Raising a lower bound with dressed operators: 4 electrons in 4 orbitals of triplet cyanonitrene with its N1–C–N3 angle at 180°

Triplet cyanonitrene (CN₂, SMILES N#C[N], with its heavy atoms numbered from the left), with its N1–C–N3 angle set to 180°. It lies along y. Bond lengths in Å: N1–C, C–N3 1.21. We keep 4 electrons in 4 localized ROHF/cc-pVDZ orbitals of the triplet, and freeze the other 16. Filled in the mean field: 1 = πz(N1–C–N3). Half filled: 2 = px(N1) − px(N3), 3 = pz(N1) − pz(N3). Empty: 4 = πz*(N1–C–N3).

Let a_p and b_p remove an up and a down electron from orbital p, and E_pq = a_p†a_q + b_p†b_q. Then H = Σ h_pq E_pq + ½ Σ (pq|rs) (E_pq E_rs − δ_qr E_ps) is defined by these rounded integrals, with h_pq = h_qp and (pq|rs) = (qp|rs) = (rs|pq). Any others are set to zero. That can drop small repulsion integrals, apart from their mean field, which we add to h. With that and the rounding, this H is only a model of the active space. Energies are in millihartree.
h11 = −1763, h22 = −1653, h33 = −1571, h44 = −1284, h14 = 26
(11|11) = 450, (11|22) = 391, (11|33) = 416, (11|44) = 468, (22|22) = 453, (22|33) = 418, (22|44) = 411, (33|33) = 453, (33|44) = 435, (44|44) = 505
(12|12) = 11, (13|13) = 142, (14|14) = 101, (23|23) = 18, (24|24) = 9, (34|34) = 122
(11|14) = −38, (22|14) = 33, (33|14) = 46, (44|14) = −40
(12|24) = 8, (13|34) = 123

E₀ is the lowest energy of this finite-basis H for 4 electrons with total spin 1. ⟨H⟩ is linear in the moments γ_pq = ⟨E_pq⟩ and Γ(pq|rs) = ⟨E_pq E_rs⟩ − δ_qr γ_ps, the spin-free one- and two-electron reduced density matrices (RDMs). As H is real, we can take the state to be real, with γ_pq = γ_qp and Γ(pq|rs) = Γ(rs|pq) = Γ(qp|sr). Minimizing ⟨H⟩ over all values of the moments that meet a chosen set of necessary conditions is a semidefinite program, and gives a lower bound (the variational 2-RDM method, or bootstrap).

Our operators are the excitations E_pq, the triplet excitations M_pq = √6 b_p†a_q, the singlet pairs S_pq = b_q a_p + b_p a_q, the triplet pairs T_pq = √6 a_q a_p, the hole pairs S† and T†, and c_p = √2 a_p and c†. The square roots only clear fractions. Averaging a state over all directions of its spin leaves γ and Γ unchanged, so we always do so, for trial states too. Then γ and Γ determine the averages of our operators' products. Normal ordering gives
⟨E_pq†E_rs⟩ = δ_pr γ_qs + Γ(qp|rs)
⟨S_pq†S_rs⟩ = Γ(pr|qs) + Γ(ps|qr)
⟨T_pq†T_rs⟩ = Γ(pr|qs) − Γ(ps|qr)
For holes, add 2δ_pq w_rs + 2δ_rs w_pq − δ_ps w_rq − δ_rq w_ps to each Γ(pq|rs), where w = δ − γ.

The N-representability conditions that we impose are:
- Sum rules, two for the number of electrons and one for the total spin: Σ γ_pp = 4, Σ_r Γ(pq|rr) = 3γ_pq and Σ Γ(pq|qp) = −4.
- Box bounds: 0 ≤ γ_pp ≤ 2, 0 ≤ Γ(pp|qq) ≤ 4, and any other γ is within ±1 and Γ within ±2.
- ⟨A†A⟩ ≥ 0 for each single operator A above.
- The square O†O has ⟨O†O⟩ ≥ 0 for every real combination O of the operators in a chosen basis, so that their moment matrix ⟨A†B⟩ is positive semidefinite. It has a block for each type of operator, and the constant 1 counts as type E. Complete blocks give the P (S, T), Q (S†, T†) and G (E, M) conditions.

This H is small enough to diagonalize, so we do that first. To make a trial state, we take the main kets of the exact lowest state, and optimize and round their amplitudes. This trial state, which we don't normalize, gives an upper bound. In its kets, pq creates the singlet pair a_p†b_q† + a_q†b_p†, pp creates a_p†b_p†, and a lone p creates a_p†.
ψ = 50|11 2 3⟩ − 6|44 2 3⟩ − 5|34 1 2⟩ − 4|13 2 4⟩
Its energy is U ≈ −4485.553, and its correlation energy, counted from its first ket, is 47. The orbitals hold 1.93, 1.00, 1.00 and 0.07 electrons. By the gap we mean U minus the lower bound, and by a gain or loss a rise or fall of the lower bound. We also solve with complete blocks beforehand, and use that bound and E₀ to judge our progress and decide when to stop.

We start with these operators in the basis:
Complete blocks: S, T
The bound is then −4778.4.

The solver's cost grows with the size of the moment matrix, so here we add dressed operators: fixed combinations of up to 7 terms, each of which takes only one row. To find candidates, we take the matrix that each block would have if it were complete, as 1 − θ times its value at the minimizer plus θ times its value in ψ. We search it for small submatrices with a negative eigenvalue, and round the lowest eigenvectors of the most promising. There are three ways to use each: imposing only its own square, adding it to the basis as one operator, so that it can mix with the others in its block, and adding each of its terms separately. Each way includes the one before. At each step we try each candidate as one operator, and keep the one that gains most. Afterwards we compare the three ways for the winner and a random sample of the others. Choices are made before rounding, and ties or very near ties are broken arbitrarily. Gains, losses and computed bounds follow from the rounded gaps, so a very small gain or loss shows as zero. Moments, matrix entries, weights and other diagnostics are each rounded from unrounded values, so they can disagree in the last digits, or show as zero when small. Numbers are computed in floating point unless they are called proved. Proved bounds are rounded outwards, and the windows between them come from the printed numbers, as do percentages. By the minimizer we mean the optimal moments, taken near their analytic centre if they aren't unique.

The dual solution is a certificate: it writes ⟨H⟩ as the bound plus nonnegative terms, such as weighted squares. A term's slack is its value in ψ, so the slacks add up to the gap and show where the bound, or ψ, falls short. In a tight certificate, an operator's square can therefore have a large weight only if the operator nearly annihilates ψ. A certificate's split into squares isn't unique, so squares that we quote in different places can come from different splits.

Step 1. The gap is 292.8. We try 11 candidates, and show 4.
Terms with most slack, taking at most one from each block: the square of S11 + 0.87 S33 − 0.42 S14 + 0.33 S44 + … with weight 37 has 130; the square of T24 − 0.88 T12 with weight 19 has 48; the square of E31 with weight 37 has 38.
The minimizer has γ33 = 1.53 (1.00 in ψ) and Γ(13|34) = −1.37 (−0.28 in ψ; coefficient 246 in ⟨H⟩, counting every term with this moment). For A = T13† and B = T34†,
⟨A†A⟩ = 6 − 3γ11 − 3γ33 + Γ(11|33) − Γ(13|31) = 0.94
⟨A†B⟩ = 3γ14 + Γ(13|34) − Γ(14|33) = −1.48, ⟨B†B⟩ = 6 − 3γ33 − 3γ44 + Γ(33|44) − Γ(34|43) = 1.20
So O = A + 0.9B has ⟨O†O⟩ = −0.75, against 1.8 in ψ.
θ | O | ⟨O†O⟩ | in ψ | gain from its square | as one operator | as separate terms
0 | E31 + E34 | −2.2 | 0.51 | 117.3 | 117.3 | 127.7
0.7 | E34 + 0.7 E13 + 0.7 E31 | −3.2 | 0.21 | 227.9 | 227.9 | 238.0
0 | E13 + E31 | −2.1 | 1.1 | 115.9 | 115.9 | 124.2
0 | T13† + 0.9 T34† | −0.75 | 1.8 | 18.0 | 18.0 | 18.0
We keep E34 + 0.7 E13 + 0.7 E31. To see why E34 and E31 go together, note that E34|34 1 2⟩ = 2 E31|11 2 3⟩ and E34|13 2 4⟩ = E31|11 2 3⟩. In ψ, |34 1 2⟩, |13 2 4⟩ and |11 2 3⟩ have amplitudes −5, −4 and 50, so they cancel in E34 + 0.28 E31. Its square averages to 0.0021 in ψ, against 0.087 for E34 alone.

If a square averages to −v at the minimizer, forcing it up to zero should raise the bound by about kv²/2, where k is its stiffness. A new operator often gains more than that, since it allows other squares too. One extra solve gives the stiffness of every square: 1/k = gᵀ(∇²Φ)⁻¹g, where g is the gradient of that average with respect to the independent moments, and Φ = −μ Σ log det is the interior-point solver's barrier, summed over the blocks and scalar inequalities, at the central path's point with μ = gap/200. These estimates can be a poor guide, so we leave them out of a step's table if that has an estimate far above the gap.

Step 2. The gap is 64.9. We try 11 candidates, and show 5.
Terms with most slack: the square of E34 + 0.7 E13 + 0.7 E31 with weight 124 has 26; the square of S14 − 0.49 S44 − 0.25 S11 − 0.09 S22 + … with weight 139 has 20.
The minimizer has Γ(14|22) = −0.24 (−0.02 in ψ; coefficient 66 in ⟨H⟩) and Γ(11|14) = 0.27 (−0.02 in ψ; coefficient −76 in ⟨H⟩). For A = E14, B = E22 and C = E11,
⟨A†A⟩ = γ44 + Γ(14|41) = 0.10
⟨A†B⟩ = Γ(14|22) = −0.24, ⟨B†B⟩ = γ22 + Γ(22|22) = 1.01
⟨A†C⟩ = γ14 + Γ(11|14) = 0.28, ⟨B†C⟩ = Γ(11|22) = 1.96, ⟨C†C⟩ = γ11 + Γ(11|11) = 3.79
So O = A + B − 0.5C has ⟨O†O⟩ = −0.66, against 0.055 in ψ.
θ | O | ⟨O†O⟩ | in ψ | k | kv²/2 | gain from its square | as one operator | as separate terms
0 | E14 + E22 − 0.5 E11 + 0.3 E41 | −0.92 | 0.084 | 18 | 7.6 | 5.6 | 5.6 | 7.3
0 | E14 + E22 − 0.5 E11 | −0.66 | 0.055 | 33 | 7.2 | 5.3 | 5.3 | 6.0
0.7 | E22 + 0.9 E14 − 0.5 E11 | −0.60 | 0.049 | 39 | 7.0 | 5.4 | 5.4 | 6.0
0.7 | M14 + 0.6 M11 − 0.2 M33 − 0.1 M41 | −0.92 | 0.080 | 26 | 11 | 9.6 | 9.6 | 17.8
0 | S11† − 0.7 S14† + 0.4 S22† + 0.1 S44† | −1.0 | <0.01 | 23 | 12 | 8.4 | 8.4 | 11.9
We keep M14 + 0.6 M11 − 0.2 M33 − 0.1 M41. Note that M14|34 1 2⟩ = −M33|11 2 3⟩ and M14|13 2 4⟩ = −M33|11 2 3⟩. In ψ, |34 1 2⟩, |13 2 4⟩ and |11 2 3⟩ have amplitudes −5, −4 and 50, so they cancel in M14 − 0.18 M33. Its square averages to 0.065 in ψ, against 0.17 for M14 alone.

Step 3. The gap is 55.3. We try 10 candidates, and show 6.
The off-diagonal moments that lower the minimizer's energy most, relative to ψ, are Γ(13|34) = −0.43 (−0.28 in ψ; coefficient 246 in ⟨H⟩), Γ(13|13) = −0.10 (0.00 in ψ; coefficient 142 in ⟨H⟩) and Γ(14|14) = −0.36 (−0.23 in ψ; coefficient 101 in ⟨H⟩).
The minimizer has Γ(14|14) = −0.36 (−0.23 in ψ; coefficient 101 in ⟨H⟩), Γ(11|11) = 1.860 (1.881 in ψ), γ11 = 1.930, γ44 = 0.07 and Γ(44|44) = 0.07. For O = S11† + 0.2 S44†,
⟨O†O⟩ = [4 − 4γ11 + 2Γ(11|11)] + 0.04[4 − 4γ44 + 2Γ(44|44)] + 0.8Γ(14|14) = 0.000 + 0.154 − 0.288 = −0.134, against 0.024 in ψ.
θ | O | ⟨O†O⟩ | in ψ | k | kv²/2 | gain from its square | as one operator | as separate terms
0 | E13 + 0.4 E43 | −0.19 | 0.018 | 350 | 6.3 | 6.4 | 18.9 | 25.2
0.7 | E13 + 0.3 E43 | −0.16 | 0.003 | 550 | 7.0 | 7.9 | 14.8 | 25.2
0.7 | M14 − 0.2 M33 − 0.1 M41 | −0.11 | 0.010 | 1300 | 7.9 | 6.6 | 7.1 | 8.2
0 | S11† + 0.9 S22† + 0.1 S44† | −1.0 | <0.01 | 5.1 | 2.6 | 2.1 | 2.1 | 5.0
0 | S11† + S22† | −1.0 | 0.05 | 3.9 | 2.0 | 1.9 | 1.9 | 1.9
0 | S11† + 0.2 S44† | −0.13 | 0.024 | 410 | 3.5 | 3.5 | 3.5 | 3.9
We keep E13 + 0.4 E43. Note that E13|13 2 4⟩ = 2 E43|11 2 3⟩ and E13|34 1 2⟩ = E43|11 2 3⟩. In ψ, |13 2 4⟩, |34 1 2⟩ and |11 2 3⟩ have amplitudes −4, −5 and 50, so they cancel in E13 + 0.26 E43. Its square averages to 0.0021 in ψ, against 0.077 for E13 alone.

Step 4. The gap is 36.4. We try 15 candidates, and show 6.
The minimizer has Γ(14|33) = 0.24 (−0.02 in ψ; coefficient 92 in ⟨H⟩), Γ(14|22) = −0.26 (−0.02 in ψ; coefficient 66 in ⟨H⟩), γ22 = 1.01, γ33 = 1.01, γ44 = 0.10, Γ(14|41) = −0.05, Γ(22|22) = 0.03, Γ(22|33) = 1.02 and Γ(33|33) = 0.01. For O = E14 + 0.8 E22 − 0.8 E33,
⟨O†O⟩ = [γ44 + Γ(14|41)] + 0.64[γ22 + Γ(22|22)] + 0.64[γ33 + Γ(33|33)] + 1.6Γ(14|22) − 1.6Γ(14|33) − 1.28Γ(22|33) = 0.05 + 0.67 + 0.65 − 0.42 − 0.38 − 1.31 = −0.74, against 0.027 in ψ.
θ | O | ⟨O†O⟩ | in ψ | k | kv²/2 | gain from its square | as one operator | as separate terms
0 | E14 + 0.8 E22 − 0.8 E33 | −0.74 | 0.027 | 58 | 16 | 8.5 | 8.5 | 8.7
0 | E34 + 0.4 E31 | −0.16 | 0.014 | 3400 | 44 | 8.5 | 13.1 | 14.5
0 | M14 − 0.2 M33 − 0.2 M41 | −0.14 | 0.069 | 550 | 5.4 | 3.5 | 5.9 | 7.2
0.7 | M14 − 0.2 M33 − 0.2 M44 − 0.13 M41 | −0.11 | 0.013 | 800 | 4.8 | 4.7 | 6.7 | 7.3
0.7 | S22† + 0.9 S11† | −0.77 | 0.044 | 5.8 | 1.7 | 1.2 | 1.2 | 1.2
0 | S11† + 0.8 S22† + 0.2 S44† | −0.83 | 0.024 | 8.4 | 2.9 | 1.8 | 1.8 | 7.8
We keep E34 + 0.4 E31.

Step 5. The gap is 23.34. We try 14 candidates, and show 6.
Slack in each block or other part of the certificate, leaving out any that rounds to zero: single operators 9.1, E 6.3, M 2.2, S 5.7.
Terms with most slack: the square of E13 + 0.8 E34 + 0.43 E31 + 0.3 E43 with weight 152 has 6; the square of S44 − 0.77 S14 + 0.26 S22 + 0.24 S11 + … with weight 71 has 5.
Off the diagonal, the energy is lowered most by Γ(13|13) = −0.16 (0.00 in ψ; coefficient 142 in ⟨H⟩), Γ(14|14) = −0.35 (−0.23 in ψ; coefficient 101 in ⟨H⟩) and Γ(11|14) = 0.03 (−0.02 in ψ; coefficient −76 in ⟨H⟩).
The minimizer has Γ(12|12) = −0.17 (0.00 in ψ; coefficient 11 in ⟨H⟩). For A = S11† and B = S22†,
⟨A†A⟩ = 4 − 4γ11 + 2Γ(11|11) = 0
⟨A†B⟩ = 2Γ(12|12) = −0.35, ⟨B†B⟩ = 4 − 4γ22 + 2Γ(22|22) = 0
So O = A + B has ⟨O†O⟩ = −0.70, against 0.054 in ψ.
θ | O | ⟨O†O⟩ | in ψ | k | kv²/2 | gain from its square | as one operator | as separate terms
0 | E14 + 0.3 E22 − 0.2 E11 + 0.2 E41 | −0.049 | 0.027 | 450 | 0.54 | 0.48 | 0.48 | 2.43
0.7 | E14 + 0.2 E22 + 0.14 E41 − 0.1 E11 | −0.044 | 0.0022 | 770 | 0.75 | 1.17 | 1.17 | 2.43
0 | M14 − 0.2 M41 − 0.2 M44 − 0.1 M33 | −0.091 | 0.070 | 730 | 3.0 | 2.52 | 4.97 | 6.66
0.7 | M14 − 0.2 M33 − 0.2 M44 − 0.12 M41 | −0.080 | 0.010 | 580 | 1.9 | 2.40 | 3.52 | 6.66
0.7 | M14 − 0.16 M33 − 0.1 M41 | −0.062 | 0.0076 | 910 | 1.7 | 2.62 | 4.07 | 6.58
0 | S11† + S22† | −0.70 | 0.054 | 5.2 | 1.3 | 1.15 | 1.15 | 1.15
We keep M14 − 0.2 M41 − 0.2 M44 − 0.1 M33. Note that M14|44 2 3⟩ = −M41|11 2 3⟩. These kets have amplitudes −6 and 50 in ψ, so they cancel in M14 − 0.12 M41. Its square averages to 0.093 in ψ, against 0.17 for M14 alone.

Step 6. The gap is 18.37. We try 14 candidates, and show 6.
The minimizer has Γ(12|12) = −0.19 (0.00 in ψ; coefficient 11 in ⟨H⟩), Γ(12|21) = −1.010 (−0.980 in ψ; coefficient 11 in ⟨H⟩), γ11 = 1.95, γ22 = 1.010, Γ(12|24) = −0.15, Γ(12|42) = 0.00 and Γ(24|42) = 0.00. For O = E12 + 0.2 E21 + 0.1 E42,
⟨O†O⟩ = [γ22 + Γ(12|21)] + 0.04[γ11 + Γ(12|21)] + 0.01[γ22 + Γ(24|42)] + 0.4Γ(12|12) + 0.2Γ(12|24) + 0.04Γ(12|42) = 0.000 + 0.038 + 0.010 − 0.076 − 0.030 + 0.000 = −0.058, against 0.050 in ψ.
θ | O | ⟨O†O⟩ | in ψ | k | kv²/2 | gain from its square | as one operator | as separate terms
0 | E12 + 0.2 E21 + 0.1 E42 | −0.058 | 0.050 | 350 | 0.59 | 0.56 | 0.56 | 1.29
0 | E12 + 0.2 E21 | −0.040 | 0.057 | 400 | 0.32 | 0.29 | 0.29 | 0.70
0 | M13 − 0.2 M31 | −0.048 | 0.18 | 110 | 0.13 | 0.20 | 0.20 | 0.24
0.7 | M14 − 0.15 M33 − 0.1 M41 | −0.029 | 0.0085 | 1000 | 0.42 | 0.33 | 0.91 | 1.69
0 | S11† + S33† | −0.73 | 0.054 | 16 | 4.3 | 5.35 | 5.35 | 5.35
0 | S11† + 0.1 S44† | −0.046 | 0.0015 | 2000 | 2.1 | 1.08 | 1.08 | 1.10
We keep S11† + S33†. Since S11† puts an electron into the nearly full πz(N1–C–N3), it nearly annihilates ψ, and its square averages to only 0.054 there.

Step 7. The gap is 13.02. We try 12 candidates, and show 5.
Slack by part: single operators 3.1, E 3.5, M 2.8, S 2.5, S† 0.9, T 0.2.
Terms with most slack: the square of E13 + 0.68 E34 + 0.38 E43 + 0.3 E31 with weight 136 has 3.2; the square of M14 + 0.25 M11 − 0.16 M41 − 0.14 M33 + … with weight 81 has 2.9.
Off the diagonal, the energy is lowered most by Γ(13|31) = −0.97 (−0.92 in ψ; coefficient 142 in ⟨H⟩), Γ(12|12) = −0.23 (0.00 in ψ; coefficient 11 in ⟨H⟩) and Γ(11|14) = 0.009 (−0.019 in ψ; coefficient −76 in ⟨H⟩).
The minimizer has Γ(13|31) = −0.973 (−0.92 in ψ; coefficient 142 in ⟨H⟩), γ33 = 1.015, Γ(13|34) = −0.239 and Γ(34|43) = 0.01. For O = E13 + 0.2 E43,
⟨O†O⟩ = [γ33 + Γ(13|31)] + 0.04[γ33 + Γ(34|43)] + 0.4Γ(13|34) = 0.0420 + 0.0410 − 0.0956 = −0.0126, against 0.0072 in ψ.
θ | O | ⟨O†O⟩ | in ψ | k | kv²/2 | gain from its square | as one operator | as separate terms
0 | E12 + 0.2 E21 | −0.054 | 0.057 | 330 | 0.48 | 0.40 | 0.40 | 0.82
0.7 | E14 + 0.6 E22 − 0.6 E33 + 0.1 E41 | −0.040 | 0.0011 | 36 | 0.03 | 0.06 | 0.06 | 0.06
0 | E13 + 0.2 E43 | −0.013 | 0.0072 | 5400 | 0.46 | 0.22 | 2.47 | 2.47
0.7 | M14 − 0.16 M33 − 0.1 M41 − 0.1 M44 − 0.01 M22 | −0.021 | 0.0059 | 610 | 0.13 | 0.09 | 0.46 | 0.77
0 | S11† + 0.1 S44† | −0.054 | 0.0015 | 790 | 1.2 | 0.28 | 0.49 | 1.17
We keep E13 + 0.2 E43.

Step 8. The gap is 10.55. We try 12 candidates, and show 5.
The minimizer has Γ(12|12) = −0.21 (0.00 in ψ; coefficient 11 in ⟨H⟩), Γ(12|21) = −1.013 (−0.980 in ψ; coefficient 11 in ⟨H⟩), γ11 = 1.91 and γ22 = 1.013. For O = E12 + 0.2 E21,
⟨O†O⟩ = [γ22 + Γ(12|21)] + 0.04[γ11 + Γ(12|21)] + 0.4Γ(12|12) = 0.000 + 0.036 − 0.084 = −0.048, against 0.057 in ψ.
θ | O | ⟨O†O⟩ | in ψ | k | kv²/2 | gain from its square | as one operator | as separate terms
0 | E12 + 0.2 E21 | −0.048 | 0.057 | 420 | 0.48 | 0.37 | 0.37 | 0.77
0.7 | E33 − 0.9 E11 − 0.8 E44 + 0.7 E22 | −0.14 | 0.010 | 23 | 0.23 | 0.16 | 0.16 | 0.19
0.7 | M14 − 0.2 M44 − 0.18 M33 − 0.1 M41 | −0.022 | 0.0061 | 600 | 0.15 | 0.38 | 1.15 | 1.58
0.7 | S11† + 0.9 S22† + 0.1 S44† | −0.83 | 0.002 | 5.5 | 1.9 | 1.29 | 1.38 | 2.56
0 | S11† + 0.1 S44† | −0.069 | 0.0015 | 970 | 2.3 | 0.86 | 1.11 | 1.62
We keep S11† + 0.9 S22† + 0.1 S44†. Note that S11†|44 2 3⟩ = S44†|11 2 3⟩. These kets have amplitudes −6 and 50 in ψ, so they cancel in S11† + 0.12 S44†. Its square averages to 0 in ψ, against 0.054 for S11† alone.

Step 9. The gap is 9.17. We try 8 candidates, and show 5.
Slack by part: single operators 2.9, E 1.2, M 2.8, S 1.2, S† 0.7, T 0.4.
The minimizer has Γ(11|11) = 1.842 (1.88 in ψ), γ11 = 1.921, γ44 = 0.08, Γ(14|14) = −0.26 and Γ(44|44) = 0.04. For O = S11† + 0.1 S44†,
⟨O†O⟩ = [4 − 4γ11 + 2Γ(11|11)] + 0.01[4 − 4γ44 + 2Γ(44|44)] + 0.4Γ(14|14) = 0.000 + 0.038 − 0.104 = −0.066, against 0.0015 in ψ.
θ | O | ⟨O†O⟩ | in ψ | k | kv²/2 | gain from its square | as one operator | as separate terms
0.7 | M14 − 0.2 M33 − 0.2 M44 − 0.1 M41 | −0.033 | 0.0076 | 690 | 0.38 | 0.59 | 1.18 | 1.42
0 | M13 − 0.1 M43 | −0.037 | 0.035 | 220 | 0.15 | 0.14 | 0.14 | 0.15
0 | S11† + 0.1 S44† | −0.066 | 0.0015 | 490 | 1.1 | 0.41 | 0.59 | 1.18
0 | S11† − 0.5 S22† + 0.1 S44† | −0.12 | 0.002 | 140 | 1.0 | 0.51 | 0.59 | 1.18
0 | S11† − S22† | −0.10 | 0.054 | 56 | 0.28 | 0.19 | 0.21 | 1.18
We keep M14 − 0.2 M33 − 0.2 M44 − 0.1 M41. Since M14 takes an electron from the nearly empty πz*(N1–C–N3), it nearly annihilates ψ, and its square averages to only 0.17 there.

Step 10. The gap is 7.99. We try 10 candidates, and show 4.
Terms with most slack: the square of M14 + 0.19 M11 − 0.16 M33 − 0.14 M41 + … with weight 92 has 1.9; the square of S23† with weight 51 has 1.6.
The minimizer has Γ(22|44) = 0.127 (0.07 in ψ), Γ(11|44) = 0.012 (0.046 in ψ), γ11 = 1.91, γ22 = 1.000, γ44 = 0.09, Γ(11|11) = 1.85, Γ(11|22) = 1.908, Γ(22|22) = 0.000 and Γ(44|44) = 0.05. For O = E22 − 0.7 E44 − 0.5 E11,
⟨O†O⟩ = [γ22 + Γ(22|22)] + 0.49[γ44 + Γ(44|44)] + 0.25[γ11 + Γ(11|11)] − 1.4Γ(22|44) − Γ(11|22) + 0.7Γ(11|44) = 1.000 + 0.069 + 0.940 − 0.178 − 1.908 + 0.008 = −0.069, against 0.0040 in ψ.
θ | O | ⟨O†O⟩ | in ψ | k | kv²/2 | gain from its square | as one operator | as separate terms
0 | E11 − E22 − E33 + 0.9 E44 | −0.27 | 0.001 | 19 | 0.69 | 1.37 | 1.37 | 1.44
0 | E22 − 0.7 E44 − 0.5 E11 | −0.069 | 0.0040 | 420 | 1.0 | 1.36 | 1.36 | 1.44
0 | S11† − 0.6 S14† + 0.5 S33† + 0.2 S44† | −0.12 | 0.021 | 110 | 0.79 | 1.64 | 1.94 | 2.68
0 | S11† − 0.7 S14† + 0.2 S44† | −0.10 | 0.020 | 60 | 0.30 | 0.77 | 1.44 | 2.68
We keep S11† − 0.6 S14† + 0.5 S33† + 0.2 S44†.

Step 11. The gap is 6.05. We try 8 candidates, and show 4.
Slack by part: single operators 2.6, E 0.7, M 1.1, S 1.6, S† 0.1.
The minimizer has Γ(12|24) = −0.148 (−0.09 in ψ; coefficient 16 in ⟨H⟩), Γ(12|21) = −1.000 (−0.980 in ψ; coefficient 11 in ⟨H⟩), γ22 = 1.000 and Γ(24|42) = −0.08. For O = E12 + 0.2 E42,
⟨O†O⟩ = [γ22 + Γ(12|21)] + 0.04[γ22 + Γ(24|42)] + 0.4Γ(12|24) = 0.000 + 0.037 − 0.059 = −0.022, against 0.023 in ψ.
θ | O | ⟨O†O⟩ | in ψ | k | kv²/2 | gain from its square | as one operator | as separate terms
0 | E44 + 0.9 E11 − 0.9 E22 − 0.9 E33 | −0.10 | 0.001 | 53 | 0.27 | 0.20 | 0.20 | 0.23
0 | E12 + 0.2 E42 | −0.022 | 0.023 | 600 | 0.15 | 0.28 | 0.28 | 0.36
0 | M14 + 0.2 M11 − 0.2 M44 − 0.17 M33 − 0.13 M41 − 0.03 M22 | −0.0032 | 0.020 | 9000 | 0.05 | 0.05 | 0.12 | 0.15
0.7 | S14† − S22† − 0.7 S11† − 0.1 S44† | −0.036 | 0.0001 | 530 | 0.34 | 0.42 | 0.65 | 0.74
We keep S14† − S22† − 0.7 S11† − 0.1 S44†.

Step 12. The gap is 5.40. We try 9 candidates, and show 6.
The minimizer has Γ(12|24) = −0.150 (−0.09 in ψ; coefficient 16 in ⟨H⟩), Γ(12|21) = −1 (−0.980 in ψ; coefficient 11 in ⟨H⟩), γ22 = 1 and Γ(24|42) = −0.07. For O = E12 + 0.2 E42,
⟨O†O⟩ = [γ22 + Γ(12|21)] + 0.04[γ22 + Γ(24|42)] + 0.4Γ(12|24) = 0.000 + 0.037 − 0.060 = −0.023, against 0.023 in ψ.
θ | O | ⟨O†O⟩ | in ψ | k | kv²/2 | gain from its square | as one operator | as separate terms
0 | E24 + 0.2 E21 | −0.020 | 0.020 | 3100 | 0.62 | 0.40 | 0.40 | 0.40
0 | E12 + 0.2 E42 | −0.023 | 0.023 | 640 | 0.17 | 0.32 | 0.32 | 0.42
0.7 | E22 − 0.6 E44 − 0.5 E11 | −0.038 | 0.0010 | 700 | 0.51 | 0.39 | 0.39 | 0.40
0 | M14 − 0.2 M44 − 0.17 M33 − 0.13 M41 − 0.03 M22 | −0.0027 | 0.013 | 10000 | 0.04 | 0.09 | 0.14 | 0.15
0 | M13 − 0.11 M43 | −0.0013 | 0.035 | 160 | <0.01 | 0.00 | 0.00 | 0.00
0.7 | S11† − 0.7 S33† − 0.6 S14† − 0.6 S22† + 0.13 S44† | −0.040 | 0.0001 | 28 | 0.02 | 0.06 | 0.09 | 0.09
We keep E24 + 0.2 E21.

With 12 dressed operators, the bound is −4490.55 and the gap is 5.00. We stop here to keep the program small. The operators' squares alone would leave a gap of 30.0, and their separate terms (16 operators) would leave 4.86.
For comparison, a greedy search with up to 12 plain operators picks these, with the gap after each: E13, E31 and E34 → 54.8; E43 → 41.5; S11† and S14† → 21.50; S44† → 15.96; S22† → 13.93; S33† → 11.46; M14, M33 and M41 → 5.70.

Completing every block, which gives all of P, Q and G, would leave a gap of 4.08. Adding the T1 and T2 conditions as well, ⟨O†O + OO†⟩ ≥ 0 for every cubic O, would leave 0.393.

The sum-of-squares certificate for the conditions that we chose, rounded to rational numbers and verified in exact arithmetic, proves E₀ ≥ −4490.55. These are some of its main squares:
weight | operator | slack
189 | S14 − 0.31 S44 + 0.1 S22 − 0.05 S11 + … | 0.3
151 | E34 + 0.98 E13 + 0.29 E43 + 0.29 E31 | 0.7
42 | S14† − 0.48 S22† − 0.46 S11† − 0.21 S33† + … | 0.03
14 | S22 + 0.71 S33 + 0.54 S44 + 0.07 S11 | 0.004
13 | S33† − 0.71 S22† + 0.7 S11† − 0.59 S14† + … | 0.04
12 | S24 + 0.23 S12 | 0.3

With the trial state, we have proved −4490.55 ≤ E₀ ≤ −4485.55, a window of 5.00, or 11% of ψ's correlation energy. Our earlier diagonalization gave E₀ ≈ −4485.95, so the lower bound is off by 4.60 and the upper by 0.40.